Delsarte–Yudin and Cohn–Woo three-point bounds for 44 particles on the sphere S¹² with the logarithmic repulsion −ln r

N = 44 classical particles lie on the unit sphere in ℝ¹³, and r is the chord between two. The energy E sums −ln r over all 946 pairs, and E₀ is its minimum.

Bounds are rounded outwards (lower ones down, upper ones up). The percentages that pairs and triples leave or close come from the printed bounds.

With t = x·y = 1 − r²/2, a pair has f(t) = −½ ln(2 − 2t). The zonal polynomials of S¹² are P₁ = t, P₂ = (13t² − 1)/12, P₃ = (5t³ − t)/4, P₄ = (85t⁴ − 30t² + 1)/56, … By the addition theorem, each structure factor S_k = 1 + (1/22) Σ_pairs P_k(t) is a sum of squares. For h = Σ c_k P_k,
E = 968 c₀ − 22 h(1) + Σ_pairs (f − h) + 22 Σ_(k≥1) c_k S_k,
so E₀ ≥ 968 c₀ − 22 h(1) if h ≤ f and c₁, c₂, … ≥ 0.

Where should h touch f? The uniform moments are ⟨t^j⟩ = 0, 1/13, 0, 1/65, … If S₁ to S_m vanished, a particle's 43 partners would have Σ t^j = 44⟨t^j⟩ − 1 = −1, 31/13, −1, −21/65, … up to j = m. Rule m, the Gauss or Radau quadrature for these sums, puts w partners at each root t of a polynomial. As f's derivatives are nonnegative, its Hermite interpolant there is an h ≤ f. Each has c_k ≥ 0, and proves E₀ ≥ 22 Σ w f. The last column is the rule's own 1 + Σ w P_(m+1)(t), which no real configuration can make negative. All entries are calculated from the unrounded t and w.
m | polynomial | t (w) | f(t) | lower bound | S_(m+1)
1 | 43t + 1 | −0.023 (43) | −0.3581 | −338.8 | −2.6
2 | (t + 1)(91t − 3) | −1 (2.34), 0.033 (40.66) | −0.6931, −0.3298 | −330.72 | −1.7
3 | 65t² + 26t − 3 | −0.494 (8.55), 0.094 (34.45) | −0.5471, −0.2975 | −328.399 | 1.3
At m = 4, the rule has a root outside (−1, 1). Rule 3 has S₅ = 1.4, S₆ = 0.83, S₇ = 0.87, S₈ = 1.1, S₉ = 1.0, and nothing negative up to k = 16, so by duality those degrees add nothing.

For an explicit h of degree 3, round the nodes to −0.5, −0.5, 0.1, 0.1 (doubled where h is tangent). Calculated unrounded and shown to 6 decimals, f's divided differences are
order 0: −0.549306, −0.549306, −0.293893, −0.293893
order 1: 0.333333, 0.425688, 0.555556
order 2: 0.153924, 0.216446
order 3: 0.104202
h = −0.549306 + 0.333333(t + 0.5) + 0.153924(t + 0.5)² + 0.104202(t + 0.5)²(t − 0.1)
= −0.346763 + 0.502888t + 0.247707t² + 0.104202t³
= −0.327709 + 0.523729 P₁ + 0.228652 P₂ + 0.083362 P₃.
Here f − h = (t + 0.5)²(t − 0.1)² f⁽⁴⁾(ξ)/24 ≥ 0, h(1) = 0.508034 and E₀ ≥ −328.40.

Could real particles follow rule 3? Call its shells A, B. The polynomials ℓ_a = Σ ℓ_ak P_k that are 1 on shell a and 0 on the others are 0.1593 − 1.7035 P₁, 0.8407 + 1.7035 P₁. Sums of their products would be uniform averages, so a pair in shell c, at t, would carry 44 Σ ℓ_ak ℓ_bk P_k(t)/n_k − ℓ_a(1)δ_bc − ℓ_b(1)δ_ac triangles with the other sides a and b, where n_k = 1, 13 counts harmonics. The table uses the unrounded t and ℓ.
ab on c | Gram determinant | count
AA on A | 0.029 | −0.642
AB on A | 0.55 | 8.196
BB on A | 0.73 | 26.251
AA on B | 0.55 | 2.035
AB on B | 0.73 | 6.519
BB on B | 0.975 | 26.928
The count is negative for AA on A. About one particle, each of its B partners would see others at azimuthal cosines −0.507 (×6.519), 0.086 (×26.928), so (from the unrounded values) their structure factors on S¹¹ would start 0, 0, 0.21, 1.28, 1.39, 0.82.

For three distinct particles x, y, z let u = x·y, v = x·z, p = y·z − uv and q = (1 − u²)(1 − v²). The zonal polynomials of the azimuths about x become Q₀ = 1, Q₁ = p, Q₂ = (12p² − q)/11, Q₃ = (14p³ − 3pq)/11, Q₄ = (224p⁴ − 84p²q + 3q²)/143, Q₅ = (288p⁵ − 160p³q + 15pq²)/143, … Averaged over triples, M_k[i, j] = 42⟨u^i v^j Q_k⟩ + ⟨u^(i+j) (1 − u²)^k⟩ is positive semidefinite, by the same addition theorem, and the Gram determinant requires q ≥ p². A semidefinite program adds this up to total degree D, and interval arithmetic verifies its bound.
D | moments | nearest shells t (w) with w > 0.06, uncertified | lower bound | seconds
6 | 22 | −0.49 (8.4), −0.02 (2.9), 0.1 (31.7) | −328.371 | 0.1
8 | 40 | −0.57 (5.2), −0.26 (5.1), 0.1 (32.2), 0.36 (0.5) | −328.239 | 0.5
10 | 66 | −0.56 (6), −0.41 (0.4), −0.002 (22), 0.17 (14.6) | −328.2183 | 2.0
12 | 101 | −0.56 (6.3), 0 (22.8), 0.18 (14) | −328.2176 | 3.5
14 | 146 | −0.56 (6.3), 0 (22.8), 0.18 (14) | no gain | 6.1
16 | 203 | −0.56 (6.3), 0 (22.8), 0.18 (14) | no gain | 24

The best of 1000 numerical descents has, numerically, 2 kinds of site (24 + 20). Its pairs lie at t = −0.700 (×12), −0.657 (×20), −0.530 (×60), −0.507 (×40), −0.150 (×24), 0 (×480), 0.150 (×120), 0.164 (×80), 0.179 (×40), 0.230 (×60), 0.314 (×10), where f = −0.6118, −0.5990, −0.5593, −0.5518, −0.4165, −0.3466, −0.2653, −0.2569, −0.2480, −0.2159, −0.1584 (at the unrounded t). Its verified energy gives −328.2176 ≤ E₀ ≤ −328.1387. Random positions average −307.33, so the correlation energy (the amount that the upper bound saves) is 20.81. Pairs alone leave 1.3% of the correlation energy. Triples close 10.8% of that at D = 6, 61.5% at D = 8, 69.4% at D = 10, 69.7% at D = 12, 69.7% at D = 14 and 69.7% at D = 16, leaving 0.38%.

At D = 8 the gain over pairs (uncertified) falls to 55% without M₀, 20% without M₁ and 47% without M₂. It stays above 95% without any one of q ≥ p², M₃ and M₄. At D = 12, S₁ to S₅ are 0, 0, 0, 1.4, 1.3 in the relaxed optimum (where 0 means under 10⁻⁴) and 0, 0.0023, 0, 1.5, 1.2 in the trial. On the trial, the certificate's slack comes from penalized triangles (50%), M₃ (23%), pairs off the contacts (14%), M₂ (12%) and smaller terms (1%). No pair's slack can exceed the gap, so interval bounds on it show that a ground state has every r ≥ 0.28.